Bounds on the spin states of a linear bridge between two t₂g³ ions

The cluster has eight orbitals and 10 electrons, with model parameters in eV:
- ions A and B: orbitals xz, yz and xy at ε = −5.8, with xy raised by 0.5; U = 4, J = 0.8
- ligand L: orbitals x and y at ε = −6; U = 4, J = 1.2
Each atom has Σ εᵢnᵢ + U Σ nᵢ↑nᵢ↓, plus Kanamori's (U − 5J/2)nᵢnⱼ − 2J Sᵢ·Sⱼ + J(c†ᵢ↑c†ᵢ↓cⱼ↓cⱼ↑ + h.c.) for each pair of its orbitals. The hopping −t Σσ (c†ᵢσ cⱼσ + h.c.) has t = 0.7 for A(xz)–L(x), A(yz)–L(y), B(xz)–L(x) and B(yz)–L(y).

E(S) is this finite model's lowest energy with total spin S, measured from −36.2 eV, the rounded minimum without hopping. Which spin is lowest, and how much of the Hilbert space does a proof need?

Bounds are rounded outwards (lower ones down, upper ones up, after a tiny safety margin that can shift even round values). Unless stated otherwise, differences and percentages come from the printed numbers, and those marked ≤ are rounded up.

Write n(s) for an atom with n electrons and spin s. The atomic multiplets used below are
- A and B: 2(1) at −9.5; 3(3/2) at −12.1; 3(1/2) at −9.7 and −8.1; 4(1) at −9.1; 4(0) at −7.5; 5(1/2) at −4.5
- L: 1(1/2) at −6; 2(1) at −11.6; 2(0) at −9.2 and −6.8; 3(1/2) at −12; 4(0) at −12

Sort the states of spin S into classes by the multiplet on each atom, merging classes that differ by a symmetry of the bond pattern. If a state's parts have lengths xₖ, then ⟨H⟩ ≥ Σ fₖxₖ² − 2Σ τₖₗxₖxₗ, where fₖ is class k's atomic energy and τₖₗ, for l < k, is the norm of the hopping between two classes. So this comparison matrix's lowest eigenvalue bounds E(S) from below. H also conserves the parity of the electron count in each of {A(xz), L(x), B(xz)}, {A(yz), L(y), B(yz)}, A(xy) and B(xy), so each parity sector can have its own matrix, and E(S) is at least the least of their bounds. Numerically a lowest state lies in (even, even, odd, odd) for S = 0 and 3. There the matrix has 29 classes for S = 0 and four classes for S = 3, of which the table lists the main ones.

class | A L B | f | τ to earlier rows, S = 0 | τ to earlier rows, S = 3 | x² at the bound, S = 0 | true weight
1 | 3(3/2) 4(0) 3(3/2) | 0 | – | – | 0.821 | 0.825
2 | 4(1) 3(1/2) 3(3/2) | 3 | 1.40 to 1 | 1.40 to 1 | 0.166 | 0.164
3 | 3(1/2) 4(0) 3(1/2) | 4.8 | – | no such state | 0.00006 | 0.00002
4 | 4(1) 3(1/2) 3(1/2) | 5.4 | 1.21 to 3 | no such state | 0.001 | 0.0003
5 | 4(1) 4(0) 2(1) | 5.6 | 0.808 to 2, 0.756 to 4 | no such state | 0.003 | 0.003
6 | 3(1/2) 4(0) 3(1/2) | 6.4 | 0.857 to 4 | no such state | 0.00004 | <10⁻⁵
7 | 4(1) 2(1) 4(1) | 6.4 | 0.572 to 2, 1.07 to 4 | 0.990 to 2 | 0.002 | 0.002
8 | 4(1) 3(1/2) 3(1/2) | 7 | 0.495 to 5, 0.857 to 6, 0.700 to 7 | no such state | 0.0003 | 0.0001
9 | 4(1) 2(1) 4(0) | 8 | 0.783 to 4, 0.350 to 8 | no such state | 0.00002 | <10⁻⁵
10 | 5(1/2) 2(1) 3(3/2) | 8 | 0.990 to 2 | 0.990 to 2 | 0.002 | 0.002
11 | 4(1) 2(0) 4(1) | 8.8 | 1.14 to 2, 0.990 to 4, 0.700 to 8 | no such state | 0.003 | 0.003
12 | 5(1/2) 3(1/2) 2(1) | 10.2 | 0.700 to 5, 1.14 to 10 | no such state | 0.0001 | 0.00009
13 | 4(1) 2(0) 4(1) | 11.2 | 0.808 to 2, 0.756 to 4, 0.495 to 8 | no such state | 0.001 | 0.0008
14 | 5(1/2) 1(1/2) 4(1) | 16.6 | 0.990 to 7, 0.495 to 9, 1.14 to 10, 0.990 to 11, 0.700 to 13 | no such state | 0.0001 | 0.0001
the rest | … | … | … | … | 0.00005 | 0.00001

With their entries unrounded, the whole matrices' lowest eigenvalues are at least −0.6288 and −0.5880. Next, keep all states below a cut in f. Alone they give an upper bound. Keeping their coupling to the rest, whose own block is replaced by floors from its comparison matrix, gives a lower bound. For S = 0 the cuts keep 1, 1, 112, 488 and 928 of 1176 states. The last row is a verified diagonalization, and the others took 20 s in all.

method | E(0) | E(1) | E(2) | E(3)
classes by charge alone | ≥ −1.0186 | ≥ −1.0186 | ≥ −0.8359 | ≥ −0.5880
classes by multiplet | ≥ −0.6288 | ≥ −0.7778 | ≥ −0.7696 | ≥ −0.5880
classes by multiplet and parity | ≥ −0.6288 | ≥ −0.7207 | ≥ −0.7154 | ≥ −0.5880
cut at 1 eV | [−0.629, 0.001] | [−0.721, 0.001] | [−0.716, 0.001] | [−0.588, 0.001]
cut at 3 eV | [−0.629, 0.001] | [−0.721, 0.001] | [−0.716, 0.001] | [−0.588, 0.001]
cut at 6 eV | [−0.6288, −0.5666] | [−0.672, −0.564] | [−0.6263, −0.5592] | [−0.5880, −0.5518]
cut at 10 eV | [−0.6278, −0.6131] | [−0.6218, −0.6089] | [−0.6067, −0.6005] | [−0.5880, −0.5879]
cut at 16 eV | [−0.6249, −0.6232] | [−0.6188, −0.6174] | [−0.6065, −0.6057] | [−0.5880, −0.5879]
all states | [−0.62485, −0.62484] | [−0.61872, −0.61871] | [−0.60644, −0.60643] | [−0.58796, −0.58795]

For S = 0 the multiplet bound in the sector shown misses the last row's upper end by 0.00396 eV, or 0.63% of |E(0)|, which measures the gain from hopping. Making the true state's couplings between classes all negative accounts for 19% of the unrounded slack; that part is interference around loops of classes. The ground state is a singlet, and the triplet is 6.12 to 6.14 meV higher. Given its upper bound, the rows down to the cut at 10 eV already exclude the other spins shown. Comparing the bounds by multiplet and parity with each other would wrongly favour S = 1. Successive intervals from S = 0 are in the ratio 1 : 2.00 : 3.01, where a Heisenberg coupling gives 1 : 2 : 3 and pure double exchange gives equal ones.

With every hopping scaled, the bound by multiplet and parity and a numerical eigenvector give these brackets.

factor | E(0) | E(1) | E(2) | E(3) | width/|E(0)|
0.25 | [−0.04071, −0.04070] | [−0.04107, −0.04067] | [−0.04109, −0.04060] | [−0.04052, −0.04051] | ≤0.03%
0.5 | [−0.16138, −0.16130] | [−0.1672, −0.1608] | [−0.1675, −0.1599] | [−0.15852, −0.15851] | 0.050%
1.5 | [−1.390, −1.348] | [−1.857, −1.324] | [−1.715, −1.275] | [−1.20117, −1.20116] | 3.1%
2 | [−2.508, −2.295] | [−3.697, −2.236] | [−3.090, −2.113] | [−1.92923, −1.92922] | 9.3%